Relaxation of a shock in a biased exclusion process with up to 2 particles a site

A particle hops from a site with a to a neighbour with b at rate u(a)v(b) times 2/3 to the right and 1/3 to the left, where u(1…2) = 2, 1 and v(0…1) = 1, 4. Detailed balance makes minus the generator similar to a symmetric H = Σhᵢ on the infinite chain. Bound Δ, the infimum of its positive spectrum over finite changes to the empty chain, the full chain and the kink that is empty on the left and full on the right.

All bounds are rounded outwards (lower ones down, upper ones up). The percentage width comes from the printed bounds, as does the percentage after “more than”, which is rounded up.

By occupations, minus the generator has these nonzero blocks on one bond:
01 10: [[2,−2], [−4,4]]/3, eigenvalues 0, 2
02 11 20: [[1,−1,0], [−16,24,−8], [0,−2,2]]/3, characteristic polynomial x(3x² − 27x + 14), eigenvalues 0, (27 − √561)/6, (27 + √561)/6
12 21: [[4,−4], [−8,8]]/3, eigenvalues 0, 4
The largest eigenvalue of any block is at most 17/2. The slowest blocks on two bonds are
002 011 020 101 110 200: [[1,−1,0,0,0,0], [−16,26,−8,−2,0,0], [0,−2,3,0,−1,0], [0,−4,0,6,−2,0], [0,0,−16,−4,28,−8], [0,0,0,0,−2,2]]/3, characteristic polynomial x(81x⁵ − 1782x⁴ + 12087x³ − 25398x² + 17884x − 3640), eigenvalues 0, 0.350, 0.765, 1.86, 9.07, …
012 021 102 111 120 201 210: [[6,−4,−2,0,0,0,0], [−8,9,0,−1,0,0,0], [−4,0,5,−1,0,0,0], [0,−16,−16,48,−8,−8,0], [0,0,0,−2,6,0,−4], [0,0,0,−2,0,4,−2], [0,0,0,0,−8,−4,12]]/3, eigenvalues 0, 0.394, 1.51, 1.92, 4.43, …
022 112 121 202 211 220: [[1,−1,0,0,0,0], [−16,28,−4,−8,0,0], [0,−8,12,0,−4,0], [0,−2,0,3,−1,0], [0,0,−8,−16,32,−8], [0,0,0,0,−2,2]]/3, characteristic polynomial x(27x⁵ − 702x⁴ + 5793x³ − 16014x² + 12976x − 2912), eigenvalues 0, 0.377, 0.766, 3.21, 9.94, …

Upper bounds. A lone particle or hole has the band w(1 − (2√2/3)cos k), with w = 2 or 4, so Δ ≤ 0.1144. A kink's sector has exactly one zero mode, so by min–max the second level of any truncation is at least Δ. The configurations …0022…, …001122…, …0010122…, …002022…, …0012122… give [[1,−1,0,0,0], [−16,30,−2,−8,−4], [0,−4,12,0,0], [0,−2,0,4,0], [0,−8,0,0,18]]/3, whose lowest level is about 0.100 and whose second is at most 1.16. A droplet, a few particles in the empty chain or holes in the full one, has no zero mode, so its first level counts. It is taken up to translation, at k = 0. Keeping more and more configurations:
sector of | configurations kept | Δ ≤ | seconds, including any abandoned larger truncations
…0022… | 5, 19, 147 | 1.16, 0.610, 0.284 | 0.8
…00122… | 6, 22, 164 | 1.58, 0.755, 0.346 | 0.7
…00200… | 3, 5, 9, 15, 31 | 0.199, 0.162, 0.149, 0.146, 0.146 | 0.04
…002100… | 8, 19, 53, 134, 526 | 0.508, 0.304, 0.240, 0.228, 0.226 | 1
…22022… | 3, 5, 9, 15, 31 | 0.281, 0.222, 0.203, 0.201, 0.201 | 0.05
…220122… | 8, 19, 53, 134, 526 | 0.693, 0.439, 0.351, 0.337, 0.336 | 1

Lower bounds. Let εₘ be the least nonzero level of m consecutive terms with open ends. Terms more than 1 apart commute, so their products are ≥ 0, and ‖h‖ ≤ 17/2. Squaring the block and adding its translates, as Knabe did, then gives Δ ≥ (mεₘ − 17/2)/(m − 1), which no length below makes positive. More flexibly, a semidefinite program makes Σᵢⱼhᵢhⱼ/(m − |i − j|) − γΣhᵢ/m + Y⊗1 − 1⊗Y ≥ 0 on the block, where Y acts on the excited states of m − 1 terms, within each class of strings that they connect. Over all translates Y cancels and only distant products are missing, so H² ≥ γH and Δ ≥ γ.
m | largest matrix | εₘ ≥ | particles in it | unknowns in Y | γ | seconds
2 | 7 | 0.3499 | 2 | 5 | fails (≈ −0.44) | 0.02
3 | 19 | 0.2623 | 2 | 57 | 0.0496 | 0.05
4 | 51 | 0.2142 | 4 | 513 | 0.100 | 0.2
5 | 141 | 0.1864 | 4 | 4355 | 0.1113 | 21
6 | 393 | 0.1698 | 4 | – | not run | 0.4

What mattered at m = 4. Each version of that inequality is limited by a worst block state (uncertified), whose products at distance 0, 1, … add up to about the best γ, in units of its energy. With Y = 0 it has 15, 39, 35, 11% of its energy on successive terms, whereas Y forces equal shares.
version | % of its energy in the leading parts of h, by particles n on the bond | products by distance | γ
Y = 0 | n = 2: 68, n = 3: 32 | 1.960, −2.241, 0.002, ≈0 | none
no products beyond distance 1 | n = 2: 88, n = 3: 8, n = 1: 4 | 1.074, −1.131 | none
full | n = 2: 60, n = 1: 24, n = 3: 16 | 1.616, −1.541, 0.025, 0.001 | 0.100

So 0.1113 ≤ Δ ≤ 0.1144, a width of 2.7% of the upper bound. No kink or droplet has a positive level more than 2.8% below the lower of the lone particle's and hole's bands.